# A lower bound from separate bonds, with squares for the couplings between them: two C–H σ bonds and one lone pair of propionitrile

Propionitrile (C₃H₅N, SMILES CCC#N, with its heavy atoms numbered from the left). Bond lengths in Å: C2–H8, C2–H9 1.09. We keep 6 electrons in 5 atom-centred combinations of RHF/cc-pVDZ orbitals, and freeze the other 24. They are 1 = sp(C2→H8), 2 = s(H8), 3 = sp(C2→H9), 4 = s(H9), 5 = sp(N). Only the Coulomb integrals (pp|qq) and the larger exchange integrals (pq|pq) are kept, and the mean field of the others is included in h.

H = Σ h_pq E_pq + ½ Σ (pq|rs) (E_pq E_rs − δ_qr E_ps), where E_pq = a†_p↑ a_q↑ + a†_p↓ a_q↓. It is defined by these rounded integrals, in units of 10 millihartree, with h_pq = h_qp and (pq|rs) = (qp|rs) = (rs|pq). Any others are zero.
h11 = −240, h22 = −184, h33 = −240, h44 = −184, h55 = −203, h12 = −40, h13 = −5, h14 = −4, h23 = −4, h24 = −6, h34 = −40
(11|11) = 80, (11|22) = 50, (11|33) = 65, (11|44) = 38, (11|55) = 18, (22|22) = 80, (22|33) = 38, (22|44) = 26, (22|55) = 15, (33|33) = 80, (33|44) = 50, (33|55) = 18, (44|44) = 80, (44|55) = 15, (55|55) = 76
(13|13) = 7

Proved bounds are rounded outwards, the gaps between them come from the printed numbers, and a number after “at most” is rounded up. Means, estimates and other approximate numbers below are rounded one at a time, so a list of them can miss its exact total in the last digit, and one that shows as zero may just be small. The bounds and gains that are used to compare choices come from unrounded coefficients, so a proof with rounded ones can differ from them. Choices that are combined are tuned again together, so their gains do not simply add.

The aim is to bound the lowest energy E of 6 electrons from below, while solving nothing larger than two orbitals. Write E12 for E_pq with p = 1 and q = 2, n1 = E11, T12 = E12 + E21, d1 = n1 (n1 − 1)/2 for double occupation, and |X|² = X†X.

An exchange integral K = (pq|pq) contributes −½ K n_p n_q − 2K S_p·S_q + K P_pq to H, where S_p is the spin in orbital p and P_pq = (E_pq² + E_qp²)/2 moves a pair. Between fragments, count its first term as part of the Coulomb repulsion.

## Choosing the fragments

Keep together pairs of orbitals that form bonds in the Hartree–Fock state, and give each fragment the number of electrons that it has there, rounded:
A: orbitals 1 and 2, joined by h12 = −40, with two electrons
B: orbitals 3 and 4, joined by h34 = −40, with two electrons
C: orbital 5, with two electrons
Solving each bond in the mean field of the rest gives occupations near m = (1.1, 0.9, 1.1, 0.9, 2). The potential that these put on each orbital from the other fragments is (137.85, 95.2, 137.85, 95.2, 66.6). Measure each fragment's excess of electrons Q, and each bond's dipole D, from them:
QA = n1 + n2 − 2, QB = n3 + n4 − 2, QC = n5 − 2
DA = (n1 − n2)/2 − 0.1, DB = (n3 − n4)/2 − 0.1

Then, with the mean field's double counting as the constant,
H = −303.915 + HA + HB + HC + W − 5 T13 − 4 T14 − 4 T23 − 6 T24 − 14 S1·S3 + 7 P13
HA = −102.15 n1 − 88.8 n2 + 80 d1 + 80 d2 + 50 n1 n2 − 40 T12
HB = −102.15 n3 − 88.8 n4 + 80 d3 + 80 d4 + 50 n3 n4 − 40 T34
HC = −136.4 n5 + 76 d5
W = 40.875 QA QB + 16.5 QA QC + 17.75 QA DB + 16.5 QB QC + 17.75 QB DA + 3 QC DA + 3 QC DB + 11.5 DA DB

## A trial state

Each bond's lowest singlet comes from a 3 × 3 matrix. With the electrons created in the order of their orbitals, up before down, the fragments' states are close to
φA = 48|20⟩ + 50|↑↓⟩ − 50|↓↑⟩ + 36|02⟩, with ⟨HA⟩ ≈ −208.10 and ⟨DA²⟩ ≈ 0.41
φB = 48|20⟩ + 50|↑↓⟩ − 50|↓↑⟩ + 36|02⟩, with ⟨HB⟩ ≈ −208.10 and ⟨DB²⟩ ≈ 0.41
φC = |2⟩, with ⟨HC⟩ ≈ −196.80
From the unrounded means, their product Φ has an energy of about −916.90. Mixing in a little of what the couplings do to it, in amounts that are tuned numerically with the whole of H, gives
ψ = (1 − 0.06 DA DB + 0.02 E23 + 0.02 E24 + 0.02 E41 + 0.02 E42) Φ
and summing exactly over its determinants shows that E ≤ −917.01.

## A first bound

Each T lies between −2 and 2, so the hops between fragments contribute at least −38. Each P_pq − 2 S_p·S_q is at least −1, as its two parts act on different occupations, so the exchange contributes at least −7. W has only cross terms, and since 2xy ≥ −x² − y², it becomes a sum of squares once enough of each Q² and D² is added. What is added is subtracted from that fragment's Hamiltonian. The amounts are tuned numerically. A Q² costs nothing so long as the fragment still prefers its own number of electrons, but a D² costs its mean value, so the tuning keeps those small.

Completing squares exactly, with the last Q eliminated, confirms that
W + 49.8 QA² + 49.8 QB² + 0.1 QC² + 8.5 DA² + 8.5 DB² ≥ 0.
Subtract from each fragment's Hamiltonian all the terms that were added for it to complete squares, and also μQ, with μ = −5, which changes nothing as the Q add up to zero. Its lowest levels with each number of electrons, rounded down, are then these.

| fragment | 0 | 1 | 2 | 3 | 4 |
| --- | --- | --- | --- | --- | --- |
| A | −209.29 | −192.91 | −211.65 | −193.86 | −211.19 |
| B | −209.29 | −192.91 | −211.65 | −193.86 | −211.19 |
| C | −10.40 | −141.50 | −196.80 | none | none |

Adding the lowest of each gives E ≥ −303.915 − 38 − 7 − 211.65 − 211.65 − 196.8 = −969.015.

The lower bound is at most 52.01 below the upper bound. Evaluating each nonnegative part in ψ shows where that slack lies.

| part | slack |
| --- | --- |
| the bound on the hops | 37.83 |
| the bound on the exchange | 7.01 |
| the quadratic form | 6.77 |
| fragment A, above its lowest level | 0.20 |
| fragment B, above its lowest level | 0.20 |
| fragment C, above its lowest level | 0.00 |

## What to improve

The couplings lower the energy from Φ to ψ by only about 0.11, as they act at second order, while this bound pays for them at first order. The cure is to use squares whose large part gives zero on Φ.

For the hops, it may help to use each bond's bonding and antibonding orbitals, which are nearly full and nearly empty unless the bond is stretched. Name them after the bond, with a star for antibonding. Before normalizing, simple ones are
A = (1, 1) and A* = (1, −1) on orbitals 1 and 2, with ⟨nA*⟩ ≈ 0.02 in φA
B = (1, 1) and B* = (1, −1) on orbitals 3 and 4, with ⟨nB*⟩ ≈ 0.02 in φB
Between the normalized orbitals, the hops are
−9.5 T(A, B) + 0.5 T(A, B*) + 0.5 T(A*, B) − 1.5 T(A*, B*)

With the best coefficients, better squares would gain this much (computed, not proved).

| better squares for | gain |
| --- | --- |
| the hops as they stand | 19.74 |
| the hops in terms of bonding and antibonding orbitals | 37.07 |
| the exchange | 5.52 |
| the dipoles | 6.74 |

Combined with the exchange and the dipoles, the two ways of treating the hops would gain about 35.69 and 50.27 in all, when tuned together. Treat the hops in terms of bonding and antibonding orbitals, the exchange and the dipoles.

Besides rounding, two things can make a proof fall short: its tuning leaves safety margins, and it doesn't split a coupling between two fragments if either unrounded part would be under a fifth of it.

## Squares for the hops that Pauli's principle blocks

A hop τ T between two nearly full orbitals p and q can hardly act. Summing over spin, |α a_p† − τ a_q†|²/α = τ T_pq + α (2 − n_p) + (τ²/α)(2 − n_q), in which both new terms nearly vanish on Φ. Between two nearly empty orbitals, use |α a_p + τ a_q|²/α in the same way. With α tuned, and rounding up,
−9.5 T(A, B) + 9.55(2 − nA) + 9.46(2 − nB) ≥ 0
−1.5 T(A*, B*) + 1.5 nA* + 1.5 nB* ≥ 0

## Squares for the charge transfer

Let [Q > 0] and [Q < 0] project on too many and too few electrons in the fragment of orbital p. Removing an electron from p either starts from Q > 0 or ends at Q < 0, so, summing over spin,
|α a_p [Q > 0] + τ a_q|²/α + |α′ a_p† [Q < 0] − τ a_q†|²/α′ = τ T_pq + α n_p [Q > 0] + (τ²/α) n_q + α′ (2 − n_p) [Q < 0] + (τ²/α′)(2 − n_q).
The terms with α and α′ act only on ionized fragments, whose levels have room to come down. A hop's coefficient can be split into a part τ for each of its ends, to use the room in both fragments. With tuned values, and rounding up,
0.5 T(A, B*) + 9.9 nB* [QB > 0] + 0.03 nA + 1.9(2 − nB*) [QB < 0] + 0.14(2 − nA) ≥ 0
0.5 T(A*, B) + 11 nA* [QA > 0] + 0.03 nB + 1.6(2 − nA*) [QA < 0] + 0.16(2 − nB) ≥ 0

## Squares for the exchange

The spin S_p of one orbital in a bond turns the bond's singlet into its triplet. So does the anti-Hermitian spin current S_pq − S_qp, where S_pq = ½ a_p† σ a_q with σ the Pauli matrices. A combination Y of the two annihilates the singlet if, apart from its sign, the current's coefficient is the covalent amplitude divided by the sum of the ionic ones. Rounding that gives
Y1 = S1 − 0.6(S12 − S21)
Y3 = S3 − 0.6(S34 − S43)

For a spin S_r in another fragment, summing over components, |α Y_p + ½ τ S_r|²/α = τ S_p·S_r + α |Y_p|² + (τ²/4α) S_r², and α can grow until an excited level of p's fragment comes down to its ground state. With tuned values, and rounding up,
−7 S1·S3 + 35|Y1|² + 0.35 S3² ≥ 0
−7 S1·S3 + 36|Y3|² + 0.35 S1² ≥ 0

Removing a pair from orbital p, with b_p = a_p↓ a_p↑, either starts from Q > 0 in its fragment or ends at Q < −1. With brackets for the projectors on these, and e_p = 1 − n_p + d_p for an empty orbital, the squares |α b_p [Q > 0] + τ b_q|²/α + |α′ b_p† [Q < −1] + τ b_q†|²/α′ give, after rounding up,
3 P13 + 31 d1 [QA > 0] + 0.3 d3 + 42 e1 [QA < −1] + 0.22 e3 ≥ 0
4 P13 + 35 d3 [QB > 0] + 0.46 d1 + 46 e3 [QB < −1] + 0.35 e1 ≥ 0

## Squares for the dispersion

Give half of each product of two dipoles to each of its bonds. The terms of W with a dipole are then Σ D V, where the fields are
VA = 17.75 QB + 3 QC + 5.75 DB
VB = 17.75 QA + 3 QC + 5.75 DA
D doesn't vanish on a bond's state φ, but the anti-Hermitian current E_pq − E_qp excites φ in nearly the same way. So R = D + y (E_pq − E_qp) nearly annihilates it, when y minimizes the length of Rφ:
RA = DA − 0.41(E12 − E21), with ⟨|RA|²⟩ ≈ 0.001 in φA
RB = DB − 0.41(E34 − E43), with ⟨|RB|²⟩ ≈ 0.001 in φB
The current drops out of the cross term of the square w |R + V/2w|² = w |R|² + D V + V²/4w, because it commutes with V. That replaces D V by −V²/4w, a polarization energy, and subtracts w |R|² from the bond's Hamiltonian. So w can grow until that brings one of the bond's other levels down to φ. Tuning all the coefficients together gives w = 28.5 for A and w = 28 for B. What is left of W is its terms with two Q, which we call W′.

## The improved bound

Completing squares exactly, with the last Q eliminated, confirms that
W′ − VA²/114 − VB²/112 + 30.2 QA² + 29 QB² + 0.1 QC² + 0.5 DA² + 0.5 DB² ≥ 0.
Subtract from each fragment's Hamiltonian all the terms that were added for it to complete squares, and also μQ, with μ = −11, which changes nothing as the Q add up to zero. Its lowest levels with each number of electrons, rounded down, are then these.

| fragment | 0 | 1 | 2 | 3 | 4 |
| --- | --- | --- | --- | --- | --- |
| A | −208.02 | −208.16 | −209.06 | −206.46 | −177.51 |
| B | −207.55 | −208.09 | −209.00 | −207.56 | −174.35 |
| C | −22.40 | −147.50 | −196.80 | none | none |

Adding the lowest of each gives E ≥ −303.915 − 209.06 − 209 − 196.8 = −918.775.

The lower bound is at most 1.77 below the upper bound. Evaluating each nonnegative part in ψ shows where that slack lies.

| part | slack |
| --- | --- |
| the squares for T(A, B) | 0.36 |
| the squares for T(A, B*) | 0.03 |
| the squares for T(A*, B) | 0.03 |
| the squares for T(A*, B*) | 0.09 |
| the squares for S1·S3 | 0.34 |
| the squares for P13 | 0.32 |
| the square with RA | 0.06 |
| the square with RB | 0.06 |
| the quadratic form | 0.19 |
| fragment A, above its lowest level | 0.13 |
| fragment B, above its lowest level | 0.13 |
| fragment C, above its lowest level | 0.00 |
| rounding of the total and of the rows above | 0.03 |

## Result

So, rounding outwards, −918.78 ≤ E ≤ −917.01 is proved for this Hamiltonian. The window is 1.77 wide (about 18 millihartree). Diagonalizing in floating point gives E ≈ −917.18, which isn't part of the proof.

# The same method for two C–H σ bonds and one lone pair of propionitrile with its C2–H8 and C2–H9 bonds stretched to 1.55 Å

Propionitrile (C₃H₅N, SMILES CCC#N, with its heavy atoms numbered from the left), with its C2–H8 and C2–H9 bonds stretched from 1.09 to 1.55 Å. We keep 6 electrons in 5 atom-centred combinations of RHF/cc-pVDZ orbitals, and freeze the other 24. They are 1 = sp(C2→H8), 2 = s(H8), 3 = sp(C2→H9), 4 = s(H9), 5 = sp(N). Only the Coulomb integrals (pp|qq) and the larger exchange integrals (pq|pq) are kept, and the mean field of the others is included in h. Off-diagonal elements of h that are smaller than 20 millihartree are dropped.

H = Σ h_pq E_pq + ½ Σ (pq|rs) (E_pq E_rs − δ_qr E_ps), where E_pq = a†_p↑ a_q↑ + a†_p↓ a_q↓. It is defined by these rounded integrals, in units of 10 millihartree, with h_pq = h_qp and (pq|rs) = (qp|rs) = (rs|pq). Any others are zero.
h11 = −213, h22 = −165, h33 = −213, h44 = −165, h55 = −202, h12 = −21, h13 = −6, h14 = −2, h23 = −2, h24 = −2, h34 = −21
(11|11) = 72, (11|22) = 39, (11|33) = 58, (11|44) = 30, (11|55) = 18, (22|22) = 70, (22|33) = 30, (22|44) = 20, (22|55) = 14, (33|33) = 72, (33|44) = 39, (33|55) = 18, (44|44) = 70, (44|55) = 14, (55|55) = 76
(13|13) = 5

The aim is to bound the lowest energy E of 6 electrons from below, while solving nothing larger than two orbitals.

## Choosing the fragments

Keep together pairs of orbitals that form bonds in the Hartree–Fock state, and give each fragment the number of electrons that it has there, rounded:
A: orbitals 1 and 2, joined by h12 = −21, with two electrons
B: orbitals 3 and 4, joined by h34 = −21, with two electrons
C: orbital 5, with two electrons
Solving each bond in the mean field of the rest gives occupations near m = (1, 1, 1, 1, 2). The potential that these put on each orbital from the other fragments is (121.5, 78, 121.5, 78, 64). Measure each fragment's excess of electrons Q, and each bond's dipole D, from them:
QA = n1 + n2 − 2, QB = n3 + n4 − 2, QC = n5 − 2
DA = (n1 − n2)/2, DB = (n3 − n4)/2

Then, with the mean field's double counting as the constant,
H = −263.5 + HA + HB + HC + W − 6 T13 − 2 T14 − 2 T23 − 2 T24 − 10 S1·S3 + 5 P13
HA = −91.5 n1 − 87 n2 + 72 d1 + 70 d2 + 39 n1 n2 − 21 T12
HB = −91.5 n3 − 87 n4 + 72 d3 + 70 d4 + 39 n3 n4 − 21 T34
HC = −138 n5 + 76 d5
W = 33.875 QA QB + 16 QA QC + 17.75 QA DB + 16 QB QC + 17.75 QB DA + 4 QC DA + 4 QC DB + 15.5 DA DB

## A trial state

Each bond's lowest singlet comes from a 3 × 3 matrix. With the electrons created in the order of their orbitals, up before down, the fragments' states are close to
φA = 36|20⟩ + 50|↑↓⟩ − 50|↓↑⟩ + 33|02⟩, with ⟨HA⟩ ≈ −168.51 and ⟨DA²⟩ ≈ 0.32
φB = 36|20⟩ + 50|↑↓⟩ − 50|↓↑⟩ + 33|02⟩, with ⟨HB⟩ ≈ −168.51 and ⟨DB²⟩ ≈ 0.32
φC = |2⟩, with ⟨HC⟩ ≈ −200.00
From the unrounded means, their product Φ has an energy of about −800.50. Mixing in a little of what the couplings do to it, in amounts that are tuned numerically with the whole of H, gives
ψ = (1 − 0.11 DA DB + 0.06 E13 + 0.03 E14 + 0.02 E24 + 0.06 E31 + 0.03 E32 + 0.02 E42) Φ
and summing exactly over its determinants shows that E ≤ −801.03.

## A first bound

Each T lies between −2 and 2, so the hops between fragments contribute at least −24. Each P_pq − 2 S_p·S_q is at least −1, as its two parts act on different occupations, so the exchange contributes at least −5.

Completing squares exactly, with the last Q eliminated, confirms that
W + 35.5 QA² + 35.5 QB² + 0.1 QC² + 12.1 DA² + 12.1 DB² ≥ 0.
Subtract from each fragment's Hamiltonian all the terms that were added for it to complete squares, and also μQ, with μ = −15, which changes nothing as the Q add up to zero. Its lowest levels with each number of electrons, rounded down, are then these.

| fragment | 0 | 1 | 2 | 3 | 4 |
| --- | --- | --- | --- | --- | --- |
| A | −172.00 | −163.90 | −172.81 | −163.32 | −171.00 |
| B | −172.00 | −163.90 | −172.81 | −163.32 | −171.00 |
| C | −30.40 | −153.10 | −200.00 | none | none |

Adding the lowest of each gives E ≥ −263.5 − 24 − 5 − 172.81 − 172.81 − 200 = −838.12.

The lower bound is at most 37.09 below the upper bound.

| part | slack |
| --- | --- |
| the bound on the hops | 23.40 |
| the bound on the exchange | 5.01 |
| the quadratic form | 7.63 |
| fragment A, above its lowest level | 0.52 |
| fragment B, above its lowest level | 0.52 |
| fragment C, above its lowest level | 0.00 |
| rounding of the total and of the rows above | 0.01 |

## What to improve

The couplings lower the energy from Φ to ψ by only about 0.53, as they act at second order, while this bound pays for them at first order.

For the hops, it may help to use each bond's bonding and antibonding orbitals, which are nearly full and nearly empty unless the bond is stretched. Before normalizing, simple ones are
A = (1, 1) and A* = (1, −1) on orbitals 1 and 2, with ⟨nA*⟩ ≈ 0.07 in φA
B = (1, 1) and B* = (1, −1) on orbitals 3 and 4, with ⟨nB*⟩ ≈ 0.07 in φB
Between the normalized orbitals, the hops are
−6 T(A, B) − 2 T(A, B*) − 2 T(A*, B) − 2 T(A*, B*)

With the best coefficients, better squares would gain this much (computed, not proved).

| better squares for | gain |
| --- | --- |
| the hops as they stand | 9.28 |
| the hops in terms of bonding and antibonding orbitals | 20.72 |
| the exchange | 3.20 |
| the dipoles | 7.75 |

Combined with the exchange and the dipoles, the two ways of treating the hops would gain about 23.13 and 32.30 in all, when tuned together. Treat the hops in terms of bonding and antibonding orbitals, the exchange and the dipoles.

## Squares for the hops that Pauli's principle blocks

With α tuned, and rounding up,
−6 T(A, B) + 5.99(2 − nA) + 6.02(2 − nB) ≥ 0
−2 T(A*, B*) + 1.97 nA* + 2.04 nB* ≥ 0

## Squares for the charge transfer

With tuned values, and rounding up,
−0.5 T(A, B*) + 0.91 nA [QA > 0] + 0.28 nB* + 3.5(2 − nA) [QA < 0] + 0.08(2 − nB*) ≥ 0
−1.5 T(A, B*) + 9.8 nB* [QB > 0] + 0.23 nA + 2.7(2 − nB*) [QB < 0] + 0.84(2 − nA) ≥ 0
−1.5 T(A*, B) + 9.2 nA* [QA > 0] + 0.25 nB + 2.8(2 − nA*) [QA < 0] + 0.81(2 − nB) ≥ 0
−0.5 T(A*, B) + nB [QB > 0] + 0.25 nA* + 3.4(2 − nB) [QB < 0] + 0.08(2 − nA*) ≥ 0

## Squares for the exchange

The spin S_p of one orbital in a bond turns the bond's singlet into its triplet. So does the anti-Hermitian spin current S_pq − S_qp, where S_pq = ½ a_p† σ a_q with σ the Pauli matrices. A combination Y of the two annihilates the singlet if, apart from its sign, the current's coefficient is the covalent amplitude divided by the sum of the ionic ones. Rounding that gives
Y1 = S1 − 0.72(S12 − S21)
Y3 = S3 − 0.72(S34 − S43)

With tuned values, and rounding up,
−5 S1·S3 + 8.3|Y1|² + 0.76 S3² ≥ 0
−5 S1·S3 + 8.3|Y3|² + 0.76 S1² ≥ 0

Removing a pair from orbital p, with b_p = a_p↓ a_p↑, either starts from Q > 0 in its fragment or ends at Q < −1. With brackets for the projectors on these, and e_p = 1 − n_p + d_p for an empty orbital, the squares |α b_p [Q > 0] + τ b_q|²/α + |α′ b_p† [Q < −1] + τ b_q†|²/α′ give
3 P13 + 7.1 d1 [QA > 0] + 1.27 d3 + 19 e1 [QA < −1] + 0.48 e3 ≥ 0
2 P13 + 5.1 d3 [QB > 0] + 0.79 d1 + 18 e3 [QB < −1] + 0.23 e1 ≥ 0

## Squares for the dispersion

The terms of W with a dipole are then Σ D V, where the fields are
VA = 17.75 QB + 4 QC + 7.75 DB
VB = 17.75 QA + 4 QC + 7.75 DA
D doesn't vanish on a bond's state φ, but the anti-Hermitian current E_pq − E_qp excites φ in nearly the same way. So R = D + y (E_pq − E_qp) nearly annihilates it, when y minimizes the length of Rφ:
RA = DA − 0.34(E12 − E21), with ⟨|RA|²⟩ ≈ 0.001 in φA
RB = DB − 0.34(E34 − E43), with ⟨|RB|²⟩ ≈ 0.001 in φB
Tuning all the coefficients together gives w = 21.9 for A and w = 21.9 for B.

## The improved bound

Completing squares exactly, with the last Q eliminated, confirms that
W′ − VA²/87.6 − VB²/87.6 + 23.4 QA² + 23.8 QB² + 1.5 QC² + 1.6 DA² + 1.5 DB² ≥ 0.
Subtract from each fragment's Hamiltonian all the terms that were added for it to complete squares, and also μQ, with μ = −15, which changes nothing as the Q add up to zero. Its lowest levels with each number of electrons, rounded down, are then these.

| fragment | 0 | 1 | 2 | 3 | 4 |
| --- | --- | --- | --- | --- | --- |
| A | −169.25 | −170.88 | −171.11 | −170.31 | −155.61 |
| B | −169.70 | −171.02 | −171.24 | −170.33 | −157.31 |
| C | −36.00 | −154.50 | −200.00 | none | none |

Adding the lowest of each gives E ≥ −263.5 − 171.11 − 171.24 − 200 = −805.85.

The lower bound is at most 4.82 below the upper bound.

| part | slack |
| --- | --- |
| the squares for T(A, B) | 0.77 |
| the squares for T(A, B*) | 0.47 |
| the squares for T(A*, B) | 0.50 |
| the squares for T(A*, B*) | 0.26 |
| the squares for S1·S3 | 0.78 |
| the squares for P13 | 0.50 |
| the square with RA | 0.12 |
| the square with RB | 0.12 |
| the quadratic form | 0.58 |
| fragment A, above its lowest level | 0.36 |
| fragment B, above its lowest level | 0.35 |
| fragment C, above its lowest level | 0.00 |
| rounding of the total and of the rows above | 0.01 |

## Result

So −805.85 ≤ E ≤ −801.03 is proved for this Hamiltonian. The window is 4.82 wide (about 48 millihartree). Diagonalizing in floating point gives E ≈ −801.16, which isn't part of the proof.